Which excitation classes a density-matrix bound needs: HNSNH with N1–H1 at 2 Å, (8e, 7o)

The model geometry is planar Cs, with these bond lengths in Å: N1–S 1.53; N2–S 1.55; N1–H1 1.02; N2–H2 1.02. Angles: N2–S–N1 115°, H1–N1–S 114°, H2–N2–S 109°. Dihedrals: N2–S–N1–H1 0°, H2–N2–S–N1 180°. From there N1–H1 is set to 2 Å, the pieces moving rigidly. H is the Coulomb Hamiltonian of 8 electrons in the 7 natural orbitals of a ¹A′ CASSCF/cc-pVDZ solution, with 12 inner orbitals (11 a′, 1 a″) kept full. This finite model is defined by its integrals in double precision, and its lower bounds say nothing about the continuum.

Orbitals (Cs labels; main atomic weights):
1 (a″): π(N–S); S 3p 63%, N2 2p 21%
2 (a′): σ(N2–H2); N2 2p 54%, H2 1s 35%
3 (a″): nonbonding π; N1 2p 50%, N2 2p 46%
4 (a′): σ(N1–H1); N1 2p 50%, H1 1s 46%
5 (a′): σ*(N1–H1); H1 1s 52%, N1 2p 42%
6 (a″): π*(N–S); S 3p 36%, N1 2p 33%, N2 2p 31%
7 (a′): σ*(N2–H2); H2 1s 55%, N2 2p 26%

The determinant Φ with occupations |2222000⟩ lies at −507.2858 hartree. E is H's lowest singlet eigenvalue, in millihartree (mEh) from there, and −E will be called the correlation energy. If operators are sorted by whether each index is filled or empty in Φ, which classes tighten the lower bound?

Energy bounds are rounded outwards (lower ones down, upper ones up). The gaps and percentages that follow come from the printed numbers.

⟨H⟩ is linear in the one- and two-electron density matrices (the moments), so its minimum under conditions that every state obeys is a lower bound, here certified in interval arithmetic. The minimizing moments are called the optimum. With annihilators a, occupations n = a†a and their total N, ⟨B†B⟩ ≥ 0 for any linear combination B of monomials aa (D), a†a† (Q) or a†a (G). For aaa (T1) or a†aa (T2), the three-electron terms cancel in ⟨B†B + BB†⟩ ≥ 0. The moments are spin-invariant, and obey the sum rules ⟨X(N − 8)⟩ = ⟨XS_z⟩ = 0 for X = 1 or a†a.

Full CI (254 ¹A′ functions) gives a state Ψ with the leading weights |2222000⟩ 0.763, |2220200⟩ 0.140, |2202020⟩ 0.056, |2200220⟩ 0.012, |2211110⟩ 0.011, |2022002⟩ 0.0064 and occupations 1.990, 1.979, 1.847, 1.678, 0.322, 0.162, 0.021. Ψ proves E ≤ −162.712 and is numerically exact, so a lower bound's gap to that is its own slack. DQG gives E ≥ −172.06 in 0.1 s, a gap of 9.348 mEh, or 5.7% of the correlation energy.

Write o for an annihilator on the filled orbitals 1, 2, 3 and 4, and v for one on the empty 5, 6 and 7. The column Φ has ⟨B†B⟩, or ⟨B†B + BB†⟩, in Φ for a monomial B on distinct spin orbitals. Moments are uncertified. Barring one class of monomials from the B of DQG gives:
class | monomials | Φ | E ≥ without it | factor on the gap
oo (D) | C(8,2) = 28 | 1 | −173.51 | ×1.16
ov (D) | 8×6 = 48 | 0 | −172.81 | ×1.08
vv (D) | C(6,2) = 15 | 0 | −173.53 | ×1.16
o†o† (Q) | C(8,2) = 28 | 0 | −185.3 | ×2.42
o†v† (Q) | 8×6 = 48 | 0 | −179.96 | ×1.85
v†v† (Q) | C(6,2) = 15 | 1 | −183.3 | ×2.20
o†o (G) | 8×8 = 64 | 0 | −589 | ×45.6
o†v (G) | 8×6 = 48 | 0 | −436 | ×29.2
v†o (G) | 6×8 = 48 | 1 | −416 | ×27.1
v†v (G) | 6×6 = 36 | 0 | −556 | ×42.1

Without vv, the optimum violates D, for example on orbitals 3 [nonbonding π], 4 [σ(N1–H1)], 5 [σ*(N1–H1)] and 6 [π*(N–S)]. Take B₁ = a₃↓a₃↑, B₂ = a₆↓a₆↑ and B₃ = a₅↓a₄↑.
rounded mean of | Ψ | optimum
B₁†B₁ = n₃↑n₃↓ | 0.916 | 0.899
B₂†B₂ = n₆↑n₆↓ | 0.074 | 0.062
B₃†B₃ = n₄↑n₅↓ | 0.003 | 0.017
B₁†B₂ = a†₃↑a†₃↓a₆↓a₆↑ | −0.250 | −0.246
B₁†B₃ = a†₃↑a†₃↓a₅↓a₄↑ | 0.000 | 0.009
B₂†B₃ = a†₆↑a†₆↓a₅↓a₄↑ | 0.000 | −0.027
For B = B₁ + 3B₂ + 2B₃, the last column gives ⟨B†B⟩ = 0.899 + 9×0.062 + 4×0.017 − 6×0.246 + 4×0.009 − 12×0.027 = −0.239, against 0.094 in Ψ.

Without o†o†, the optimum violates Q, for example on orbitals 1 [π(N–S)] and 6 [π*(N–S)]. Take B₁ = a†₆↑a†₆↓ and B₂ = a†₁↑a†₁↓.
rounded mean of | Ψ | optimum
B₁†B₁ = (1−n₆↑)(1−n₆↓) = 1 − n₆↑ − n₆↓ + n₆↑n₆↓ | 0.911 | 0.887
B₂†B₂ = (1−n₁↑)(1−n₁↓) = 1 − n₁↑ − n₁↓ + n₁↑n₁↓ | 0.004 | −0.004
B₁†B₂ = a₆↓a₆↑a†₁↑a†₁↓ = a†₁↑a†₁↓a₆↓a₆↑ | −0.058 | −0.138
The last column's −0.004 for B₂ is already impossible, and the cross term makes it worse. For B = B₁ + 4B₂, ⟨B†B⟩ = 0.887 − 16×0.004 − 8×0.138 = −0.281, against 0.511 in Ψ.

Without o†o, the optimum violates G, for example on orbitals 3 [nonbonding π], 4 [σ(N1–H1)] and 6 [π*(N–S)]. Take B₁ = a†₃↑a₄↓ and B₂ = a†₆↑a₄↓.
rounded mean of | Ψ | optimum
B₁†B₁ = (1−n₃↑)n₄↓ = n₄↓ − n₃↑n₄↓ | 0.058 | 0.059
B₂†B₂ = n₄↓(1−n₆↑) = n₄↓ − n₄↓n₆↑ | 0.775 | 0.022
B₁†B₂ = −n₄↓a†₆↑a₃↑ | 0.000 | −0.394
In the last column the cross term's size exceeds the Cauchy–Schwarz limit √(0.059×0.022) = 0.036. For B = B₁ + B₂, ⟨B†B⟩ = 0.059 + 0.022 − 2×0.394 = −0.707, against 0.833 in Ψ.

Now add one three-index class to DQG. An eigenvalue is the least value of a condition's mean square over B with coefficients of norm 1, here at the DQG optimum (– if above −10⁻⁵).
class | monomials | Φ | eigenvalue | E ≥ | gap closed
ooo (T1) | C(8,3) = 56 | 1 | – | −172.06 | 0%
oov (T1) | C(8,2)×6 = 168 | 0 | −0.0092 | −170.33 | 19%
ovv (T1) | 8×C(6,2) = 120 | 0 | −0.0072 | −171.36 | 7.5%
vvv (T1) | C(6,3) = 20 | 1 | – | −172.06 | 0%
o†oo (T2) | 8×C(8,2) = 224 | 0 | −0.0035 | −171.84 | 2.4%
o†ov (T2) | 8×8×6 = 384 | 0 | −0.015 | −170.57 | 16%
o†vv (T2) | 8×C(6,2) = 120 | 1 | – | −172.06 | 0%
v†oo (T2) | 6×C(8,2) = 168 | 1 | – | −172.06 | 0%
v†ov (T2) | 6×8×6 = 288 | 0 | −0.011 | −170.56 | 16%
v†vv (T2) | 6×C(6,2) = 90 | 0 | −0.0016 | −171.97 | 1.0%

Within oov, the DQG optimum violates T1, for example on orbitals 3 [nonbonding π], 4 [σ(N1–H1)], 5 [σ*(N1–H1)] and 6 [π*(N–S)]. Take B₁ = a₆↑a₄↓a₄↑ and B₂ = a₅↑a₄↓a₃↑ (braces are anticommutators).
rounded mean of | Ψ | DQG
{B₁†, B₁} = n₄↑n₄↓n₆↑ + (1−n₄↑)(1−n₄↓)(1−n₆↑) = 1 − n₄↑ − n₄↓ − n₆↑ + n₄↑n₄↓ + n₄↑n₆↑ + n₄↓n₆↑ | 0.203 | 0.192
{B₂†, B₂} = n₃↑n₄↓n₅↑ + (1−n₃↑)(1−n₄↓)(1−n₅↑) | 0.006 | 0.008
{B₁†, B₂} = [n₄↓ + (1−n₄↓)]a†₄↑a†₆↑a₅↑a₃↑ = a†₄↑a†₆↑a₅↑a₃↑ | 0.033 | 0.050
In the last column the cross term's size exceeds the Cauchy–Schwarz limit √(0.192×0.008) = 0.039. For B = B₁ − 3B₂, ⟨B†B + BB†⟩ = 0.192 + 9×0.008 − 6×0.050 = −0.036, against 0.059 in Ψ. Alone, this 2×2 block gives E ≥ −171.84, closing 2.4% of the gap.

Two classes in the same B also bring their cross terms. The best six of the 21 pairs within T1 or T2:
pair | their separate shares | E ≥ | gap closed
o†ov with v†ov | 16% and 16% | −167.68 | 47%
oov with ovv | 19% and 7.5% | −168.00 | 43%
o†oo with v†ov | 2.4% and 16% | −169.12 | 31%
o†oo with o†ov | 2.4% and 16% | −169.25 | 30%
o†ov with v†vv | 16% and 1.0% | −169.41 | 28%
o†ov with v†oo | 16% and 0% | −169.79 | 24%

Across o†ov and v†ov, the DQG optimum violates T2, for example on orbitals 3 [nonbonding π], 4 [σ(N1–H1)], 5 [σ*(N1–H1)] and 6 [π*(N–S)]. Take B₁ = a†₆↓a₅↑a₃↑, B₂ = a†₆↓a₆↑a₄↑ and B₃ = a†₄↓a₅↑a₄↑.
rounded mean of | Ψ | DQG
{B₁†, B₁} = n₃↑n₅↑(1−n₆↓) + (1−n₃↑)(1−n₅↑)n₆↓ = n₆↓ + n₃↑n₅↑ − n₃↑n₆↓ − n₅↑n₆↓ | 0.1981 | 0.1796
{B₂†, B₂} = n₄↑n₆↑(1−n₆↓) + (1−n₄↑)(1−n₆↑)n₆↓ | 0.0080 | 0.0132
{B₃†, B₃} = n₄↑(1−n₄↓)n₅↑ + (1−n₄↑)n₄↓(1−n₅↑) | 0.0055 | 0.0031
{B₁†, B₂} = [(1−n₆↓) + n₆↓]a†₃↑a†₅↑a₆↑a₄↑ = a†₃↑a†₅↑a₆↑a₄↑ | 0.0332 | 0.0503
{B₁†, B₃} = −[n₅↑ + (1−n₅↑)]a†₃↑a†₄↓a₆↓a₄↑ = −a†₃↑a†₄↓a₆↓a₄↑ | 0.0002 | 0.0015
{B₂†, B₃} = [n₄↑ + (1−n₄↑)]a†₄↓a†₆↑a₆↓a₅↑ = a†₄↓a†₆↑a₆↓a₅↑ | 0.0000 | 0.0050
For B = B₁ − 3B₂ + 2B₃, the last column gives ⟨B†B + BB†⟩ = 0.1796 + 9×0.0132 + 4×0.0031 − 6×0.0503 + 4×0.0015 − 12×0.0050 = −0.0450, against 0.0937 in Ψ. Alone, this 3×3 block gives E ≥ −171.93, closing 1.4% of the gap.

Across oov and ovv, the DQG optimum violates T1, for example on orbitals 1 [π(N–S)], 3 [nonbonding π], 4 [σ(N1–H1)], 5 [σ*(N1–H1)] and 6 [π*(N–S)]. Take B₁ = a₆↑a₃↑a₁↓ and B₂ = a₆↑a₅↑a₄↓.
rounded mean of | Ψ | DQG
{B₁†, B₁} = n₁↓n₃↑n₆↑ + (1−n₁↓)(1−n₃↑)(1−n₆↑) = 1 − n₁↓ − n₃↑ − n₆↑ + n₁↓n₃↑ + n₁↓n₆↑ + n₃↑n₆↑ | 0.0039 | 0.0028
{B₂†, B₂} = n₄↓n₅↑n₆↑ + (1−n₄↓)(1−n₅↑)(1−n₆↑) | 0.0003 | −0.0002
{B₁†, B₂} = [n₆↑ + (1−n₆↑)]a†₁↓a†₃↑a₅↑a₄↓ = a†₁↓a†₃↑a₅↑a₄↓ | 0.0000 | 0.0023
The last column's −0.0002 for B₂ is already impossible, and the cross term makes it worse. For B = B₁ − B₂, ⟨B†B + BB†⟩ = 0.0028 − 0.0002 − 2×0.0023 = −0.0020, against 0.0042 in Ψ. Alone, this 2×2 block gives E ≥ −172.03, closing 0.3% of the gap.

From the best pair, classes are added according to the eigenvalue that they expose at the last optimum.
added | eigenvalue | spin-adapted operators | E ≥ | gap over −E | DQG gap closed | seconds
o†ov, v†ov | −0.017 | 252 | −167.68 | 3.1% | 47% | 0.6
o†oo | −0.0045 | 340 | −165.70 | 1.8% | 68% | 0.9
o†vv | −0.0052 | 388 | −164.527 | 1.1% | 81% | 1.2
v†oo | −0.0018 | 454 | −163.650 | 0.58% | 90% | 1.6
v†vv | −0.00073 | 490 | −163.214 | 0.31% | 95% | 2.1
ooo, oov, ovv, vvv | not calculated | 637 | −163.206 | 0.30% | 95% | 2.2

With 40% of the operators, o†ov and v†ov bring 49% of what all of T1 and T2 bring.